Proving the ground-state spin of the dianion of heptafulvene as the repulsion varies

The neutral parent is C₈H₈, with the SMILES C=C1C=CC=CC=C1. Its eight carbons, numbered in that order, have one π orbital each, and the eight bonds are 1–2–…–8 and 2–8. The Hamiltonian is H = −t Σ hᵢⱼ + U Σ nᵢ↑nᵢ↓, where hᵢⱼ = Σσ (c†ᵢσ cⱼσ + h.c.) hops along a bond. Here t = 1, so energies are in units of t.

E(S) is the finite model's lowest energy with 10 electrons and total spin S. Which spin is lowest at each point of 6 ≤ U ≤ 24?

Lower bounds are rounded down, intervals where the spin is proved are rounded inwards, and those that contain a crossing outwards. Percentages come from the printed intervals.

The Hückel levels are −2.091, −1.443, −1.247, −0.216, 0.445, 0.776, 1.802 and 1.974, so 10 free electrons close a shell below a gap of 0.331. Values on a grid prove nothing in between, but each E is a minimum of functions linear in U, and so is concave. It therefore lies above the chord through any two lower bounds, between their points, and below the straight line ⟨H(U)⟩ of any one trial state, whose slope is that state's number of doubly occupied sites. The lower bounds below come from verified Cholesky factorizations (the numbers of multiplets are 1176 for S = 0 and 1512 for S = 1; 12 s in all), and the lines from the lowest state at each point, rounded upwards.

U | E(0) ≥ | line above E(0) | E(1) ≥ | line above E(1) | other spins ≥
6 | 6.4856 | −6.9943 + 2.2467U | 6.5179 | −6.89 + 2.2347U | 7.2098
7 | 8.7059 | −6.6695 + 2.1966U | 8.7277 | −6.5836 + 2.1874U | 9.3326
8 | 10.8829 | −6.3903 + 2.1592U | 10.8965 | −6.3194 + 2.1521U | 11.4310
9 | 13.0273 | −6.1509 + 2.131U | 13.0345 | −6.0923 + 2.1253U | 13.5112
10 | 15.1469 | −5.9452 + 2.1093U | 15.1490 | −5.8968 + 2.1046U | 15.5776
12 | 19.3326 | −5.6135 + 2.0789U | 19.3270 | −5.5804 + 2.0757U | 19.6805
14 | 23.4694 | −5.3605 + 2.0593U | 23.4582 | −5.338 + 2.0569U | 23.7564
16 | 27.5739 | −5.1628 + 2.0461U | 27.5585 | −5.1478 + 2.0442U | 27.8144
20 | 35.7225 | −4.876 + 2.03U | 35.7007 | −4.8703 + 2.0286U | 35.8970
24 | 43.8226 | −4.6793 + 2.021U | 43.7958 | −4.6789 + 2.0198U | 43.9527

The lines above E(1) from U = 20 and 24 meet at U ≈ 21.750, at a height of 39.2518. The nearest rival chord, under E(0), is at 39.2663 there and clears both ends too, so S = 1 on that whole interval. Between U = 9 and 10, the chord under E(1) minus the line −6.1509 + 2.131U above E(0) goes from 0.0064 to −0.0101, which gives S = 0 from 9 up to 9.38. Between U = 14 and 12, the chord under E(0) minus the line −5.338 + 2.0569U above E(1) goes from 0.0108 to −0.0122, which gives S = 1 from 14 down to 13.07. The points were chosen one at a time, each near the middle of a stretch that was still open, skipping any where the two lowest E(S) nearly tie numerically at both ends. Using every interval's chords and the lines from its two ends, they decide this much:

point added | proved | share of the range left open
6 and 24 | S = 0 on (6, 6.18); S = 1 on (23.52, 24) | 96%
16 | S = 0 on (6, 6.22); S = 1 on (15.78, 17.1) and (21.67, 24) | 79%
12 | S = 0 on (6, 6.28); S = 1 on (11.93, 12.29), (15.11, 17.1) and (21.67, 24) | 72%
8 | S = 0 on (6, 6.55) and (7.57, 8.25); S = 1 on (11.88, 12.29), (15.11, 17.1) and (21.67, 24) | 67%
20 | S = 0 on (6, 6.55) and (7.57, 8.25); S = 1 on (11.88, 12.29) and (15.11, 24) | 42%
10 | S = 0 on (6, 6.55), (7.57, 8.4) and (9.93, 10.05); S = 1 on (11.74, 12.29) and (15.11, 24) | 39%
14 | S = 0 on (6, 6.55), (7.57, 8.4) and (9.93, 10.05); S = 1 on (11.74, 12.63) and (13.07, 24) | 26%
9 | S = 0 on (6, 6.55), (7.57, 9.38) and (9.77, 10.05); S = 1 on (11.74, 12.63) and (13.07, 24) | 20%
7 | S = 0 on (6, 9.38) and (9.77, 10.05); S = 1 on (11.74, 12.63) and (13.07, 24) | 14%

The singlet and the triplet cross somewhere in 10.05 ≤ U ≤ 11.74. At U = 10 their lines' slopes are 2.1093 and 2.1046, so raising U favours the triplet.